Quantum Max Cut on a 3-regular graph with 14 vertices and 21 edges

On 14 qubits, hᵢⱼ = (1 − SWAPᵢⱼ)/2 projects on a singlet. Bound the top eigenvalue λ of Σ hᵢⱼ over the 21 edges 1–2, 1–10, 1–13, 2–3, 2–7, 3–4, 3–5, 4–5, 4–14, 5–6, 6–7, 6–8, 7–8, 8–9, 9–10, 9–11, 10–11, 11–12, 12–13, 12–14, 13–14.

Bounds are rounded outwards (lower ones down, upper ones up). Percentages come from the printed bounds, and the share of λ that the matching achieves is rounded down.

Any state's score bounds λ from below. A maximum cut, {1,3,6,7,9,12,14} | {2,4,5,8,10,11,13}, misses 4–5, 6–7, 10–11, 12–14, and scores 17/2 as a product state. Singlets on the matching 1–13, 2–7, 3–5, 4–14, 6–8, 9–10, 11–12 leave 1/4 on the other edges, and score 7 + 14/4 = 10.5.

From above, a star of d edges has Σh ≤ (d+1)/2, so the positive parts of 2⟨h⟩ − 1 form a fractional matching. Its dual, yᵢ + yⱼ ≥ 1 with y = 1/2 on every vertex, gives λ ≤ (21 + 7)/2 = 14.

Squares of Hermitian operators are nonnegative, and expand by h² = h and {hᵢⱼ, hᵢₖ} = (hᵢⱼ + hᵢₖ − hⱼₖ)/2. Images are under the 4 symmetries generated by (3 7)(4 8)(5 6)(9 14)(10 13)(11 12) and (1 2)(3 10)(4 9)(5 11)(6 12)(7 13)(8 14).
  (8 − 2h₁,₂ − 5(h₁,₁₀ + h₁,₁₃))² = 64 − 18h₁,₂ − 37.5(h₁,₁₀ + h₁,₁₃) − 5(h₂,₁₀ + h₂,₁₃) − 12.5h₁₀,₁₃, weight 8, 2 images
  (4 − 2h₃,₄ − h₄,₅ − 3h₄,₁₄)² = 16 − 8h₃,₄ − 4.5h₄,₅ − 10.5h₄,₁₄ − h₃,₅ − 3h₃,₁₄ − 1.5h₅,₁₄, weight 14, 4 images
  (4 − 2h₃,₅ − h₄,₅ − 3h₅,₆)² = 16 − 8h₃,₅ − 4.5h₄,₅ − 10.5h₅,₆ − h₃,₄ − 3h₃,₆ − 1.5h₄,₆, weight 14, 4 images
  (3 − 2(h₃,₄ + h₃,₅ + h₄,₅))² = 9 − 6(h₃,₄ + h₃,₅ + h₄,₅), weight 29, 4 images
The weighted sum is ≥ 0, with constant 2×8×64 + 4×14×16 + 4×14×16 + 4×29×9 = 3860. Dropping non-edges, each coefficient of −h should reach 300:
  1–2: 2×8×18 = 288, short by 12
  1–10, 1–13, 2–3, 2–7: 8×37.5 = 300
  3–4, 7–8, 9–10, 13–14: 14×8 + 14×1 + 29×6 = 300
  3–5, 6–7, 10–11, 12–13: 14×1 + 14×8 + 29×6 = 300
  4–5, 6–8, 9–11, 12–14: 2×14×4.5 + 29×6 = 300
  4–14, 8–9: 2×14×10.5 = 294, short by 6 each
  5–6, 11–12: 2×14×10.5 = 294, short by 6 each
Since h ≤ 1, λ ≤ (3860 + 36)/300 < 12.9867.

Diagonalization certifies 11.8221 ≤ λ ≤ 11.8222. Measured from the lower end, the stars are 18% off and these squares 9.9%. At level k of a hierarchy, a semidefinite program finds the best sum of squares of degree-k polynomials in Paulis or swaps:
  Pauli level 1 (28 moments): λ ≤ 16.3607, 38% off
  swap level 1 (823 moments, 0.6 s): λ ≤ 12.2658, 3.8% off
  Pauli level 2 (823 moments, 2 s): λ ≤ 11.9504, 1.1% off

Uncertified ⟨h⟩ at swap level 1 (in brackets, the top eigenstate), for one edge of each symmetry class: 0.54 (0.54) on 1–2, 0.69 (0.67) on 1–10, 0.59 (0.62) on 3–4, 0.43 (0.33) on 3–5, 0.44 (0.39) on 4–5, 0.74 (0.72) on 4–14, 0.83 (0.90) on 5–6. The relaxation puts 7.506 on the 21 pairs within {1,9…14}, where a total spin ≥ 1/2 allows (7 − 1)(7 + 3)/8 = 7.5. That constraint with its symmetry images gains almost nothing.

Total spin 7 scores 0. For each lower total spin S, the top eigenvalue, and its bound from swap level 1 with ⟨hS²⟩ = S(S+1)⟨h⟩ imposed:
  S = 6, irrep [13,1], dimension 14 − 1 = 13: x/2 ≈ 2.655, where x⁴ − 13x³ + 57x² − 93x + 38 = 0; bound 2.882
  S = 5, irrep [12,2], dimension 91 − 14 = 77: 5.051; bound 5.656
  S = 4, irrep [11,3], dimension 364 − 91 = 273: 7.310; bound 7.997
  S = 3, irrep [10,4], dimension 1001 − 364 = 637: 9.157; bound 9.762
  S = 2, irrep [9,5], dimension 2002 − 1001 = 1001: 10.525; bound 11.078
  S = 1, irrep [8,6], dimension 3003 − 2002 = 1001: 11.442; bound 11.948
  S = 0, irrep [7,7], dimension 3432 − 3003 = 429: 11.822; bound 12.265
Only S = 0 and 1 have bounds reaching λ.

By the printed squares alone, the matching achieves 10.5/12.9867 ≥ 80.8% of λ.